A two-dimensional donor in a disc with a magnetic field and a flux line: hypervirial bounds

In effective atomic units, H = ½(−i∇ + A)² − 1/r acts in the 2D continuum region r < 12, with ψ = 0 at r = 12. The vector potential A_φ = 0.025r + 0.25/r describes a uniform field B = 0.05 and a line of 0.25 flux quanta at the centre. States go as e^(imφ). The wave function is regular at r = 0. Use moments of the density to locate E, the lowest level with m = −3, and its force on the wall at r = R = 12, meaning −∂E/∂R at fixed potential. Levels are counted within that sector.

Bounds, including intermediate ones, are rounded outwards (lower ones down, upper ones up), and the e at which the search starts is rounded down. Gaps come from the printed numbers.

Here ½(m/r + A_φ)² = 3.78125/r² − 0.06875 + 0.0003125r², so the kinetic energy has angular momentum 11/4. With r = 12x and e = 288E, u = √r × (radial function) obeys −u″ + Qu = eu, where Q = (117/16)/x² − 24/x − 99/5 + (324/25)x². Let ∫u² dx = 1 and w = u′(1)². For g(0) = 0, the commutator with g∂ + ∂g gives ⟨Dg⟩ = g(1)w, where Dg = ½g‴ + 2(e − Q)g′ − Q′g. So
  g = x: w = 2e + 24⟨1/x⟩ + 198/5 − (1296/25)⟨x²⟩
  g = x²: w = 4e⟨x⟩ − (117/8)⟨1/x⟩ + 72 + (396/5)⟨x⟩ − (1944/25)⟨x³⟩
  g = x³: w = 6e⟨x²⟩ − 105/4 + 120⟨x⟩ + (594/5)⟨x²⟩ − (2592/25)⟨x⁴⟩
  g = x⁴: w = 8e⟨x³⟩ − (255/8)⟨x⟩ + 168⟨x²⟩ + (792/5)⟨x³⟩ − (648/5)⟨x⁵⟩
  g = x⁵: w = 10e⟨x⁴⟩ − (57/2)⟨x²⟩ + 216⟨x³⟩ + 198⟨x⁴⟩ − (3888/25)⟨x⁶⟩
  g = x⁶: w = 12e⟨x⁵⟩ − (105/8)⟨x³⟩ + 264⟨x⁴⟩ + (1188/5)⟨x⁵⟩ − (4536/25)⟨x⁷⟩
  g = x⁷: w = 14e⟨x⁶⟩ + (69/4)⟨x⁴⟩ + 312⟨x⁵⟩ + (1386/5)⟨x⁶⟩ − (5184/25)⟨x⁸⟩
  g = x⁸: w = 16e⟨x⁷⟩ + (525/8)⟨x⁵⟩ + 360⟨x⁶⟩ + (1584/5)⟨x⁷⟩ − (5832/25)⟨x⁹⟩
If Dg > 0 inside and g(1) ≤ 0, the two sides have opposite signs, so no level has that e. Dg is linear in e, so checking two energies excludes all between. The windows below are placed knowing the levels, from local-energy bounds.

The terms −0.06875 + 0.0003125r² are at least −0.0689. Removing the wall at r = 12 lowers every level, to the Coulomb level n = 11/4 + 1/2 = 13/4, so E ≥ −1²/(2·3.25²) − 0.0689 ≥ −0.1163. The search therefore starts at e = −34.

g = 2x + 3x² − 16x³ + 11x⁴ has g(1) = 0 and
  x·Dg = e(4x + 12x² − 96x³ + 88x⁴) + 33/8 + (3576/5)x − (81321/40)x² − (3912/25)x³ + (37728/25)x⁴ + (41472/25)x⁵ − (7128/5)x⁶.
At e = −34 that is 33/8 + (2896/5)x − (97641/40)x² + (77688/25)x³ − (37072/25)x⁴ + (41472/25)x⁵ − (7128/5)x⁶, which stays above 0.21 on 0 < x < 1, coming closest near x = 1.
At e = −30 that is 33/8 + (2976/5)x − (95721/40)x² + (68088/25)x³ − (28272/25)x⁴ + (41472/25)x⁵ − (7128/5)x⁶, which stays above 1.2 on 0 < x < 1, coming closest near x = 0.54.
This excludes −34 ≤ e ≤ −30.

g = 2x − 22x² + 137x³ − 398x⁴ + 559x⁵ − 377x⁶ + 99x⁷ has g(1) = 0 and
  x·Dg = e(4x − 88x² + 822x³ − 3184x⁴ + 5590x⁵ − 4524x⁶ + 1386x⁷) + 1479/4 − (102021/20)x + (547677/20)x² − (3331179/50)x³ + (12871929/200)x⁴ − (134241/100)x⁵ − (35532/5)x⁶ − (1487322/25)x⁷ + (1710072/25)x⁸ − (513216/25)x⁹.
At e = −30 that is 1479/4 − (104421/20)x + (600477/20)x² − (4564179/50)x³ + (31975929/200)x⁴ − (16904241/100)x⁵ + (643068/5)x⁶ − (2526822/25)x⁷ + (1710072/25)x⁸ − (513216/25)x⁹, which stays above 0.17 on 0 < x < 1, coming closest near x = 0.26.
At e = −22 that is 1479/4 − (103781/20)x + (586397/20)x² − (4235379/50)x³ + (26881529/200)x⁴ − (12432241/100)x⁵ + (462108/5)x⁶ − (2249622/25)x⁷ + (1710072/25)x⁸ − (513216/25)x⁹, which stays above 0.27 on 0 < x < 1, coming closest near x = 0.52.
This excludes −30 ≤ e ≤ −22.

g = x − 15x² + 203x³ − 1398x⁴ + 4612x⁵ − 7995x⁶ + 7547x⁷ − 3688x⁸ + 733x⁹ has g(1) = 0 and
  x·Dg = e(2x − 60x² + 1218x³ − 11184x⁴ + 46120x⁵ − 95940x⁶ + 105658x⁷ − 59008x⁸ + 13194x⁹) + 1947/8 − (127383/20)x + (270933/4)x² − (8556036/25)x³ + (35233983/40)x⁴ − (108836529/100)x⁵ + (1971039/5)x⁶ + (3651129/25)x⁷ + (2906592/5)x⁸ − (32592618/25)x⁹ + (21508416/25)x¹⁰ − (949968/5)x¹¹.
At e = −8 that is 1947/8 − (127703/20)x + (272853/4)x² − (8799636/25)x³ + (38812863/40)x⁴ − (145732529/100)x⁵ + (5808639/5)x⁶ − (17480471/25)x⁷ + (5266912/5)x⁸ − (35231418/25)x⁹ + (21508416/25)x¹⁰ − (949968/5)x¹¹, which stays above 1.3 on 0 < x < 1, coming closest near x = 0.66.
At e = 1 that is 1947/8 − (127343/20)x + (270693/4)x² − (8525586/25)x³ + (34786623/40)x⁴ − (104224529/100)x⁵ + (1491339/5)x⁶ + (6292579/25)x⁷ + (2611552/5)x⁸ − (32262768/25)x⁹ + (21508416/25)x¹⁰ − (949968/5)x¹¹, which stays above 0.83 on 0 < x < 1, coming closest near x = 0.91.
This excludes −8 ≤ e ≤ 1.

Local-energy bounds show that the lowest level is the only one between e = −22 and −8, with the next Δ ≈ 43.4 higher. For each degree of g, linear programs extend chains of excluded windows inwards from those two values until the steps become small, each aimed part of the way to the known level and checked exactly. On what is left, any g with g(1) = 1 puts w between the extremes of Dg.
degree | new windows | e ≥ | e ≤ | gap/Δ | w ≥ | w ≤ | seconds
4 | 0 | −22 | −8 | 0.32 | 15 | 52 | 0.06
6 | 0 | −22 | −8 | 0.32 | 22 | 51 | 0.08
8 | 5 | −21 | −8 | 0.30 | 26 | 51 | 0.2
10 | 15 | −19.17 | −18.77 | 0.0092 | 28.10 | 28.85 | 0.5
12 | 11 | −18.941 | −18.906 | 8.1e-4 | 28.537 | 28.601 | 0.5
14 | 11 | −18.9261 | −18.9181 | 1.8e-4 | 28.563 | 28.579 | 0.6
16 | 13 | −18.924237 | −18.924208 | 6.7e-7 | 28.566967 | 28.567018 | 0.8
The best of these give −0.06570916 ≤ E ≤ −0.06570905, and the force w/(2R³) = w/3456 lies between 0.008265904 and 0.008265920.

The eigenfunction has e ≈ −18.92, ⟨1/x⟩ ≈ 1.883, ⟨x⟩ ≈ 0.5763 and ⟨x²⟩ ≈ 0.3547 (uncertified), so the first relation reads w ≈ −37.84 + 45.19 + 39.60 − 18.39 ≈ 28.6.